Free energy of the Ising ferromagnet on the honeycomb lattice

The infinite honeycomb lattice has sites A and B in each cell (x,y). The bonds are A–B, A–B(−1,0), A–B(0,−1) and their translates, where a bare letter means cell 0. Each site has a spin + or −, and δᵢⱼ is 1 for equal spins and 0 otherwise. The Boltzmann weight has a factor 3^δᵢⱼ for each bond. Up to a shift of the energy's zero, that is H = −ΣJσᵢσⱼ with βJ = 0.549. Z sums these weights on a box of N sites with free boundaries. Bound p = lim (ln Z)/N, which is −βf per site.

Bounds are rounded outwards (lower ones down, upper ones up). Gaps and percentages come from the printed numbers.

Give the states +, − independent probabilities (1/19, 18/19) on every site. By Gibbs–Bogoliubov, p is at least any state's entropy plus its mean log weight, here 0.2062 + 1.3504 ln 3, so p ≥ 1.6897.

Order the sites by y, then x, then letter, and write the weight as a product of one factor W per site, which depends on that site and on a few earlier ones, its shield. Summing over the last site turns its W into a number R(shield), and so on backwards, so each site multiplies Z by between min R and max R. Moving a positive factor from some sites in one W to their translates in another leaves p unchanged, and can make R more even. Each site is numbered 0, and its shield 1, 2, … is the first k of its list, but always includes those before the semicolon, with which it interacts.
A: B(−1,0), B(0,−1); B(1,−1), B(2,−1), B(3,−1), B(−2,0), B(4,−1), B(−3,0), B(5,−1), B(−4,0), B(6,−1)
B: A; B(1,−1), B(−1,0), B(2,−1), B(3,−1), B(−2,0), B(4,−1), B(−3,0), B(5,−1), B(−4,0), B(6,−1)
Shield states are listed up to reversing all spins.

With nothing moved, only the sites that interact with site 0 matter.
A: W = 3^(δ₀₁ + δ₀₂), so R(++) = 9 + 1 = 10, R(+−) = 2×3 = 6.
B: W = 3^δ₀₁, and R = 3 + 1 = 4 always.
Hence 6 × 4 ≤ e^(2p) ≤ 10 × 4, and 1.589 ≤ p ≤ 1.845.

At k = 2, move factors from 1,2 of A to 0,2 of B.
A: W = 3^(δ₀₁ + δ₀₂) · (3/5)^δ₁₂, and R = 27/5 + 3/5 = 6 always.
B: W = 3^δ₀₁ · (5/3)^δ₀₂, so R(++) = 5 + 1 = 6, R(+−) = 3 + 5/3 = 14/3.
Hence 6 × 14/3 ≤ e^(2p) ≤ 6 × 6, and 1.666 ≤ p ≤ 1.792.

At k = 3, move factors from 1,2 of A to 0,2 of B; 2,3 of A to 3,0 of B; 1,2 of B to 0,3 of A and 1,3 of B to 0,1 of A.
A: W = 3^(δ₀₁ + δ₀₂) · (13/22)^δ₁₂ · (19/21)^δ₂₃ · (22/17)^δ₀₃ · (21/20)^δ₀₁, so R(+++) = 6.538 + 0.535 = 7.073, R(++−) = 5.584 + 0.765 = 6.349, R(+−+) = 4.076 + 3.000 = 7.076, R(+−−) = 2.850 + 3.513 = 6.363.
B: W = 3^δ₀₁ · (22/13)^δ₀₂ · (21/19)^δ₀₃ · (17/22)^δ₁₂ · (20/21)^δ₁₃, so R(+++) = 4.12955 + 0.73593 ≈ 4.865, R(++−) = 3.923 + 0.854 = 4.777, R(+−+) = 3.158 + 1.612 = 4.770, R(+−−) = 3.000 + 1.870 = 4.870.
Hence, rounding outwards, 6.348 × 4.769 ≤ e^(2p) ≤ 7.077 × 4.871, and 1.705 ≤ p ≤ 1.771.

At k = 4, move factors from 1,2 of A to 0,2 of B; 1,3 of A to 0,4 of B; 2,3 of A to 3,0 of B; 1,2 of B to 0,3 of A; 1,3 of B to 0,1 of A and 1,4 of B to 0,4 of A.
A: W = 3^(δ₀₁ + δ₀₂) · (10/17)^δ₁₂ · (19/21)^δ₁₃ · (17/19)^δ₂₃ · (13/10)^δ₀₃ · (29/27)^δ₀₁ · (39/38)^δ₀₄, so R(++++) = 6.142 + 0.476 = 6.618, R(+++−) = 6.473, R(++−+) = 6.601, R(++−−) = 6.471, R(+−++) = 6.604, R(+−+−) = 6.576, R(+−−+) = 2.959 + 3.489 = 6.448, R(+−−−) = 6.464.
B: W = 3^δ₀₁ · (17/10)^δ₀₂ · (21/19)^δ₀₄ · (19/17)^δ₀₃ · (10/13)^δ₁₂ · (27/29)^δ₁₃ · (38/39)^δ₁₄, so R(++++) = 5.094, R(+++−) = 4.874, R(++−+) = 5.063, R(++−−) = 4.873, R(+−++) = 4.904, R(+−+−) = 3.122 + 1.749 = 4.871, R(+−−+) = 5.082, R(+−−−) = 3.000 + 2.100 = 5.100.
Hence, rounding outwards, 6.448 × 4.871 ≤ e^(2p) ≤ 6.618 × 5.100, and 1.723 ≤ p ≤ 1.760.

Next, arbitrary moved factors are optimized for each side separately, the lower one by a local search. The upper bound is then the Markov entropy decomposition, which replaces the entropy per site by that of a site given its shield. Gaps are relative to Δ = p − 1.5171, the gain over uniformly random states, which is 0.225 at the midpoint of the best bounds.
k | shield states | p ≥ | p ≤ | gap/Δ | time
1 | 3 | 1.713 | 1.845 | 59% | 0.1 s
2 | 4 | 1.720 | 1.792 | 32% | 0.1 s
3 | 8 | 1.727 | 1.770 | 19% | 0.1 s
4 | 16 | 1.733 | 1.752 | 8.4% | 0.1 s
5 | 32 | 1.735 | 1.751 | 7.1% | 0.2 s
7 | 128 | 1.7395 | 1.7451 | 2.5% | 0.3 s
9 | 512 | 1.7411 | 1.7435 | 1.1% | 1 s
11 | 2,048 | 1.7418 | 1.7429 | 0.49% | 5 s

Adding B(2,−1) for A and B(2,−1) for B at k = 4 divides the gap by 2.3, while adding B(3,−1) for A and B(3,−1) for B at k = 5 removes 16% of it. The Bethe approximation, 1.7329, lies 4.0% of Δ below the best lower bound. At k = 9, the upper bound is 1.845 with nothing moved, no better with one-site factors, 1.7443 with triples and 1.7435 with four-site factors, as with all factors.

The local distribution that attains the k = 11 upper bound has, uncertified, ⟨δᵢⱼ⟩ = 0.786, against 0.900 in the product state. With the weight 3^(δᵢⱼ) changed to w^(δᵢⱼ), the bounds on p are these.
w | product state ≥ | k = 9 ≥ | k = 9 ≤
3/2 | 0.997 | 1.02789460 | 1.02789472
2 | 1.214 | 1.302044 | 1.302068
5/2 | 1.452 | 1.53581 | 1.53618
3 | 1.689 | 1.7411 | 1.7435
4 | 2.096 | 2.1036 | 2.1105
5 | 2.422 | 2.4254 | 2.4268
8 | 3.120 | 3.121566 | 3.121618